Lehmann's bounds on three ³Σu⁺ levels of two electrons on four charges 3/2 (line with spacings R, 3R/2 and R, R = 1.5 bohr)

Two electrons move in the continuum around fixed point charges: X(1), X(2), X(3) and X(4) lie on a line in that order, with spacings R, 3R/2 and R, where R = 1.5. In atomic units Ĥ = h₁ + h₂ + 1/r₁₂, with h = −∇²/2 − (3/2)/r_X(1) − (3/2)/r_X(2) − (3/2)/r_X(3) − (3/2)/r_X(4). Energies omit the Coulomb energy among the centres, 2·(9/4)/1.5 + (9/4)/2.25 + 2·(9/4)/3.75 + (9/4)/5.25 ≈ 5.629. The point group is D∞h, of whose rotations about the z axis only multiples of 45° are used to sort the states. In the sector ³Σu⁺ (transforming like z), the levels are E₀ ≤ E₁ ≤ …, with each multiplet counted once. Enclose the lowest few together.

Energy bounds are rounded outwards (lower ones and ρ down, upper ones up), and certified gaps are rounded up. Heights above E₀ and their percentages come from the printed bounds.

The states of h below −0.84 are counted by the eigenvalues above 1 of its Birman–Schwinger kernel. Expanding that in 1540 Sturmians, with a bound on the rest, shows that eigenvalue number 27 is at most 0.988, so there are only 26: 6×σg + 4×σu + 3×πu + 2×πg + δg + δu + φu. Gaussian orbitals |i⟩ approximate those, and πg + σg more allow for correlation. Bounds on their residuals prove h ≥ Σ eᵢ|i⟩⟨i| − 0.84(1 − P), where P projects on all 29. These are the main ones used below, with their radius about the centre of charge, their mean inverse distance from each kind of centre (which shows where they sit) and their e:

orbital | √⟨r²⟩ | ⟨1/r_X(1)⟩ | ⟨1/r_X(2)⟩ | e
1σg | 1.72 | 0.55 | 0.94 | −3.3326
1σu | 2.01 | 0.66 | 0.87 | −3.1764
2σg | 2.42 | 0.79 | 0.59 | −2.5203
2σu | 2.50 | 0.76 | 0.73 | −2.2469
3σg | 2.8 | 0.33 | 0.51 | −1.5823
3σu | 3.5 | 0.38 | 0.35 | −1.3138
4σg | 3.3 | 0.41 | 0.47 | −1.2567

Without repulsion a configuration has its bare energy, the sum of its e. A state with an electron outside P is only known to lie above −3.3326 − 0.84 = −4.1726, a ceiling on every bound from these orbitals. Bazley's projection restores part of the repulsion: by Cauchy–Schwarz, 1/r₁₂ is at least the operator that is (Q r₁₂ Q)⁻¹ on a set Q of configurations and 0 elsewhere, so that replacement lowers every level.

Alone in Q, a configuration is lifted by 1/⟨r₁₂⟩, which is less than its true ⟨1/r₁₂⟩, while the others stay at their bare energies. The lowest few are:

sector | configuration | bare | ⟨r₁₂⟩ | bare + 1/⟨r₁₂⟩ | ⟨1/r₁₂⟩
³Σu⁺ | 1σg 1σu | −3.3326 − 3.1764 = −6.5090 | 3.230 | −6.20 | 0.347
³Σu⁺ | 1σu 2σg | −3.1764 − 2.5203 = −5.6967 | 3.132 | −5.38 | 0.432
³Σu⁺ | 1σg 2σu | −3.3326 − 2.2469 = −5.5795 | 2.748 | −5.22 | 0.459
³Σu⁺ | 2σg 2σu | −2.5203 − 2.2469 = −4.7672 | 4.158 | −4.53 | 0.303
³Σu⁺ | 1σu 3σg | −3.1764 − 1.5823 = −4.7587 | 3.200 | −4.45 | 0.366
³Σu⁺ | 1σg 3σu | −3.3326 − 1.3138 = −4.6464 | 3.650 | −4.37 | 0.327
³Σu⁺ | 1σu 4σg | −3.1764 − 1.2567 = −4.4331 | 3.431 | −4.14 | 0.390

That projection supplies a ρ ≤ Eₙ. Take the lowest n Ritz functions ψ of K correlated Gaussians, with upper bounds λ and residuals r = (Ĥ − λ)ψ. If their matrix of (Ĥ − x)(Ĥ − ρ) has k negative eigenvalues, then at least k levels lie between x and ρ, so Eₙ₋ₖ > x. That is Lehmann's bound. Even with half its kinetic energy, h is certified to stay above −5.1. So with T the electrons' kinetic energy and any s > 0, Ĥ + c ≥ (T + s)/2 for c = 10.2 + s/2. Dividing the product by Ĥ + c gives a weighted bound, in which (ρ + c)μ takes the place of ‖r‖² when x is near λ, for a certified μ ≥ 2⟨r|(T + s)⁻¹|r⟩. For comparison, "one by one" estimates the gap from applying that to single functions from the top down, each taking as its ρ the better of the result for the level above and Bazley's bound on it.

³Σu⁺ has 7·4 (σg⊗σu) + 3·3 (πu⊗πg) + 1·1 (δg⊗δu) = 38 configurations. With Q made from the lowest orbitals:

orbitals | size of Q | E₀ ≥ | E₁ ≥ | E₂ ≥ | E₃ ≥
2 | 1 | −6.1995 | −5.6967 | −5.5795 | −4.7672
3 | 2 | −6.1864 | −5.5795 | −5.3453 | −4.7672
4 | 4 | −6.1821 | −5.3512 | −5.1306 | −4.7587
8 | 5 | −6.1817 | −5.3510 | −5.1305 | −4.7587
11 | 13 | −6.1803 | −5.3414 | −5.1214 | −4.4810
18 | 18 | −6.1802 | −5.3408 | −5.1187 | −4.4799
26 | 31 | −6.1799 | −5.3396 | −5.1136 | −4.4779
28 | 34 | −6.1797 | −5.3394 | −5.1135 | −4.4778
29 | 38 | −6.1794 | −5.3380 | −5.1110 | −4.4759

Take n = 3, ρ = −4.476, s = 2 and c = 11.2. In brackets is each Ritz value's gap to its weighted lower bound, with both rounded outwards:

K | λ₀ | λ₁ | λ₂ | seconds
12 | −6.142 (0.253) | −5.285 (0.909) | −5.015 (0.750) | 0.4
24 | −6.163 (0.077) | −5.310 (0.198) | −5.063 (0.341) | 0.9
48 | −6.1708 (0.0145) | −5.321 (0.039) | −5.077 (0.072) | 2.1
96 | −6.1721 (0.0020) | −5.3237 (0.0047) | −5.079 (0.011) | 7.7
192 | −6.17229 (0.00016) | −5.32391 (0.00044) | −5.08016 (0.00094) | 29
384 | −6.172311 (0.000017) | −5.323936 (0.000051) | −5.08019 (0.00013) | 130

At K = 384, the certified gaps compare with the estimates from the matrix's diagonal alone:

level | ‖r‖²/(ρ − λ) | unweighted gap | μ(ρ + c)/(ρ − λ) | weighted gap | one by one
E₀ | 0.0550/1.696311 ≈ 0.032 | 0.033 | 4.05×10⁻⁶·6.724/1.696311 ≈ 1.6×10⁻⁵ | 0.000017 | 2.8×10⁻⁵
E₁ | 0.0633/0.847936 ≈ 0.075 | 0.075 | 6.23×10⁻⁶·6.724/0.847936 ≈ 4.9×10⁻⁵ | 0.000051 | 0.00016
E₂ | 0.0814/0.60419 ≈ 0.13 | 0.14 | 1.02×10⁻⁵·6.724/0.60419 ≈ 0.00011 | 0.00013 | 0.00011

level | leading configurations (uncertified) | best enclosure | height above E₀
E₀ | 1σg 1σu 98% | [−6.172328, −6.172311] | —
E₁ | 1σu 2σg 76%, 1σg 2σu 20% | [−5.323987, −5.323936] | [0.848324, 0.848392] (±0.0040%)
E₂ | 1σg 2σu 78%, 1σu 2σg 20% | [−5.08032, −5.08019] | [1.091991, 1.092138] (±0.0067%)